A donor in a parabolic dot and a tilted magnetic field

The dot has frequency 0.25 along an axis at sin²θ = 0.64 to z, and 2 across it, and B = 2 lies along z. In effective atomic units and without spin, H = ½(p + A)² + 0.74x² + 2y² + 1.29125z² − 1.89xz − 1/r, with A = (−y, x, 0). Enclose E, the lowest level with even parity under inversion, in the 3D continuum.

Bounds, including intermediate ones, are rounded outwards (lower ones down, upper ones up). Gaps and percentages come from the printed numbers.

Expanded, H = H₀ − 1/r with H₀ = ½p² + 1.24x² + 2.5y² + 1.29125z² − 1.89xz + L_z. Its normal modes have Ω⁶ − 12.0625Ω⁴ + 26.83Ω² − 1 = 0, or Ω = 0.1947, 1.699 and 3.023. So its spectrum in the sector starts at E₀ ≈ 2.458.

By the diamagnetic inequality, 0.255(p + A)² − 1/r ≥ −0.5/0.51. The rest of H is at least 1.608, so E ≥ 0.627. Giving 0.042p² to the attraction puts its level n = 1 at −0.5/0.084. Then H₀ − 0.042p² has Ω⁶ − 11.217Ω⁴ + 22.495Ω² − 0.039581 = 0, or Ω = 0.04197, 1.616 and 2.933, so it's at least 2.295. Together, E ≥ −3.658. From above, the trial function e^(−λr) with nℓ, m = 1s, 0 has ⟨H⟩ = 0.5λ² − λ + 5.03125/λ², and λ = 2.1 gives E ≤ 1.246.

To prove E ≥ ε, show that H − ε has no negative eigenvalue. For a share t of the kinetic energy, write H − ε = [t(p² + λ²)/2 − 1/r] + W. The bracket is diagonal in the Sturmians, which are Coulomb functions with the common exponent λ and ⟨1/r⟩ = 1. Its entries are tλn − 1, with n = radial nodes + ℓ + 1, so only the first few are negative. If W ≥ 0, then W ≥ WP(PWP)⁻¹PW for any projector P (Aronszajn), and with P on a few Sturmians that leaves a finite matrix. For one function φ, with w = ⟨s, Wφ⟩ on each Sturmian s, the determinant changes sign, so that one negative eigenvalue is lifted, if ⟨φ, Wφ⟩ + Σw²/(tλn − 1) < 0. Sturmians left out of a table have w = 0.

Take t = 0.08, λ = 8 and ε = −0.3. Then H₀ − 0.04p² has Ω⁶ − 11.2575Ω⁴ + 22.6921Ω² − 0.0775008 = 0, or Ω = 0.058490, 1.6203 and 2.9375, so it's at least 2.3081. That is at least ε + tλ²/2 = 2.26, so W ≥ 0. For the single Sturmian φ with nℓ, m = 1s, 0, which L_z annihilates,
  Wφ = [7.36/r − 31.7 + 1.24x² + 2.5y² + 1.29125z² − 1.89xz]φ.
The table has each operator's element between s and φ at λ = 1. By scaling, w is their sum with the weights −31.7/8 = −3.9625, 1.24/8³ ≈ 0.0024219, 2.5/8³ ≈ 0.0048828, 1.29125/8³ ≈ 0.0025220 and −1.89/8³ ≈ −0.0036914, plus 7.36 for s = φ.
s (nℓ, m) | overlap | x² | y² | z² | xz | w | tλn − 1 | w²/(tλn − 1)
1s, 0 | 1 | 1 | 1 | 1 | 0 | 3.407 | −0.36 | −32.24
2s, 0 | −√2/2 | −3√2/2 | −3√2/2 | −3√2/2 | 0 | 2.781 | 0.28 | 27.62
3s, 0 | 0 | √3 | √3 | √3 | 0 | 0.01702 | 0.92 | 3.1e-4
3d, 2 | 0 | 3/2 | −3/2 | 0 | 0 | −0.003691 | 0.92 | 1.5e-5
3d, 1 | 0 | 0 | 0 | 0 | −3/2 | 0.005537 | 0.92 | 3.3e-5
3d, 0 | 0 | −√6/2 | −√6/2 | √6 | 0 | −0.002769 | 0.92 | 8.3e-6
3d, −1 | 0 | 0 | 0 | 0 | 3/2 | −0.005537 | 0.92 | 3.3e-5
3d, −2 | 0 | 3/2 | −3/2 | 0 | 0 | −0.003691 | 0.92 | 1.5e-5
4s, 0 | 0 | −1/2 | −1/2 | −1/2 | 0 | −0.004913 | 1.56 | 1.5e-5
4d, 2 | 0 | −√6/4 | √6/4 | 0 | 0 | 0.001507 | 1.56 | 1.5e-6
4d, 1 | 0 | 0 | 0 | 0 | √6/4 | −0.002261 | 1.56 | 3.3e-6
4d, 0 | 0 | 1/2 | 1/2 | −1 | 0 | 0.001130 | 1.56 | 8.2e-7
4d, −1 | 0 | 0 | 0 | 0 | −√6/4 | 0.002261 | 1.56 | 3.3e-6
4d, −2 | 0 | −√6/4 | √6/4 | 0 | 0 | 0.001507 | 1.56 | 1.5e-6
The last column and ⟨φ, Wφ⟩ = 3.407 add up to −1.2 < 0. That lifts the bracket's only negative entry, so E ≥ −0.3.

A mixture φ = Σ c·s does better, at t = 0.084, λ = 6 and ε = 0.15. Then H₀ − 0.042p² has Ω⁶ − 11.2173Ω⁴ + 22.4947Ω² − 0.0395809 = 0, or Ω = 0.041966, 1.6163 and 2.9331, so it's at least 2.2956. That covers ε + tλ²/2 = 1.662. With ⟨X⟩ for ⟨s, Xφ⟩ at λ = 6,
  w = ⟨s, Wφ⟩ = 5.496·n·c − 18.15⟨1⟩ + 1.24⟨x²⟩ + 2.5⟨y²⟩ + 1.29125⟨z²⟩ − 1.89⟨xz⟩, as L_z annihilates φ.
s (nℓ, m) | c | ⟨1⟩ | ⟨x²⟩ | ⟨y²⟩ | ⟨z²⟩ | ⟨xz⟩ | w | tλn − 1 | w²/(tλn − 1)
1s, 0 | 5 | 1.06904 | 0.0427900 | 0.0427900 | 0.0427900 | 0 | 8.2922 | −0.496 | −138.63
2s, 0 | −2 | −1.255922 | −0.1139195 | −0.1139195 | −0.1139195 | 0 | 0.23783 | 0.008 | 7.0704
3s, 0 | 0 | 0.40825 | 0.13082 | 0.13082 | 0.13082 | 0 | −6.7515 | 0.512 | 89.029
3d, 2 | 0 | 0 | 0.083827 | −0.083827 | 0 | 0 | −0.10562 | 0.512 | 0.0218
3d, 1 | 0 | 0 | 0 | 0 | 0 | −0.083827 | 0.15843 | 0.512 | 0.0490
3d, 0 | 0 | 0 | −0.0684443 | −0.0684443 | 0.136889 | 0 | −0.079224 | 0.512 | 0.0123
3d, −1 | 0 | 0 | 0 | 0 | 0 | 0.083827 | −0.15843 | 0.512 | 0.0490
3d, −2 | 0 | 0 | 0.083827 | −0.083827 | 0 | 0 | −0.10562 | 0.512 | 0.0218
4s, 0 | 0 | 0 | −0.070500 | −0.070500 | −0.070500 | 0 | −0.35470 | 1.016 | 0.124
4d, 2 | 0 | 0 | −0.062288 | 0.062288 | 0 | 0 | 0.078483 | 1.016 | 0.00606
4d, 1 | 0 | 0 | 0 | 0 | 0 | 0.062288 | −0.11772 | 1.016 | 0.0136
4d, 0 | 0 | 0 | 0.0508578 | 0.0508578 | −0.101716 | 0 | 0.058867 | 1.016 | 0.00341
4d, −1 | 0 | 0 | 0 | 0 | 0 | −0.062288 | 0.11772 | 1.016 | 0.0136
4d, −2 | 0 | 0 | −0.062288 | 0.062288 | 0 | 0 | 0.078483 | 1.016 | 0.00606
5s, 0 | 0 | 0 | 0.014640 | 0.014640 | 0.014640 | 0 | 0.073658 | 1.52 | 0.00357
5d, 2 | 0 | 0 | 0.015002 | −0.015002 | 0 | 0 | −0.018903 | 1.52 | 2.35e-4
5d, 1 | 0 | 0 | 0 | 0 | 0 | −0.015002 | 0.028354 | 1.52 | 5.29e-4
5d, 0 | 0 | 0 | −0.012249 | −0.012249 | 0.024498 | 0 | −0.014178 | 1.52 | 1.32e-4
5d, −1 | 0 | 0 | 0 | 0 | 0 | 0.015002 | −0.028354 | 1.52 | 5.29e-4
5d, −2 | 0 | 0 | 0.015002 | −0.015002 | 0 | 0 | −0.018903 | 1.52 | 2.35e-4
Here Σ cw = 40.99 and the last column sums to −42.20. Their total is negative, so E ≥ 0.15.

Now P takes all Sturmians with n ≤ N. The upper bound is Rayleigh–Ritz's in the same shells, with its own λ, and both are checked in interval arithmetic.
N | functions | λ | t | lower | upper | gap/binding | seconds, given λ
1 | 1 | 8 | 0.08 | −0.3 | 1.25 | 1.0 | 0.02
2 | 2 | 6.5 | 0.081 | 0.59 | 1.08 | 0.33 | 0.01
3 | 8 | 6.5 | 0.073 | 0.78 | 0.984 | 0.14 | 0.02
5 | 29 | 6.5 | 0.067 | 0.922 | 0.9591 | 0.025 | 0.02
7 | 72 | 5 | 0.084 | 0.9520 | 0.95624 | 0.0028 | 0.04
10 | 190 | 6 | 0.0757 | 0.95539 | 0.955599 | 1.4e-4 | 0.3
14 | 504 | 6 | 0.0757 | 0.9555180 | 0.9555265 | 5.7e-6 | 2
With E₀ ≈ 2.45827755, the binding energy obeys 1.5027510 ≤ E₀ − E ≤ 1.5027596, and relative gaps use its lower end. The earlier lower bounds fall short of the best upper one by 22% (diamagnetic inequality), 307% (shared kinetic energy), 84% (one-function projection) and 54% (mixture).

Keeping only the lowest angular momenta, at N = 10 and the same λ, with t searched afresh:
max ℓ | its weight in ψ at N = 14 (uncertified) | lower | upper
0 | 0.96457 | 0.907 | 1.039
2 | 0.03260 | 0.9504 | 0.9640
4 | 0.00247 | 0.95478 | 0.9569
6 | 3.1e-4 | 0.95535 | 0.95579

The best Ritz function's moments (uncertified), with the first trial's in brackets, are ⟨1/r⟩ ≈ 1.82 (2.10), ⟨x²⟩ ≈ 0.279 (0.227), ⟨y²⟩ ≈ 0.171 (0.227), ⟨z²⟩ ≈ 0.258 (0.227), ⟨xz⟩ ≈ 0.0819 (0) and ⟨L_z⟩ ≈ −0.0363 (0).

Other levels, bounded the same way:
sector | level | lower | upper | level − E ≥ | ≤
odd ℓ | 1 | 1.959 | 1.977 | 1.003 | 1.022

Varying a factor on the confining frequencies:
factor | E₀ | binding at least | at most
0.7 | 1.922 | 1.3788 | 1.3790
1 | 2.458 | 1.5027 | 1.5028
1.4 | 3.226 | 1.6597 | 1.6598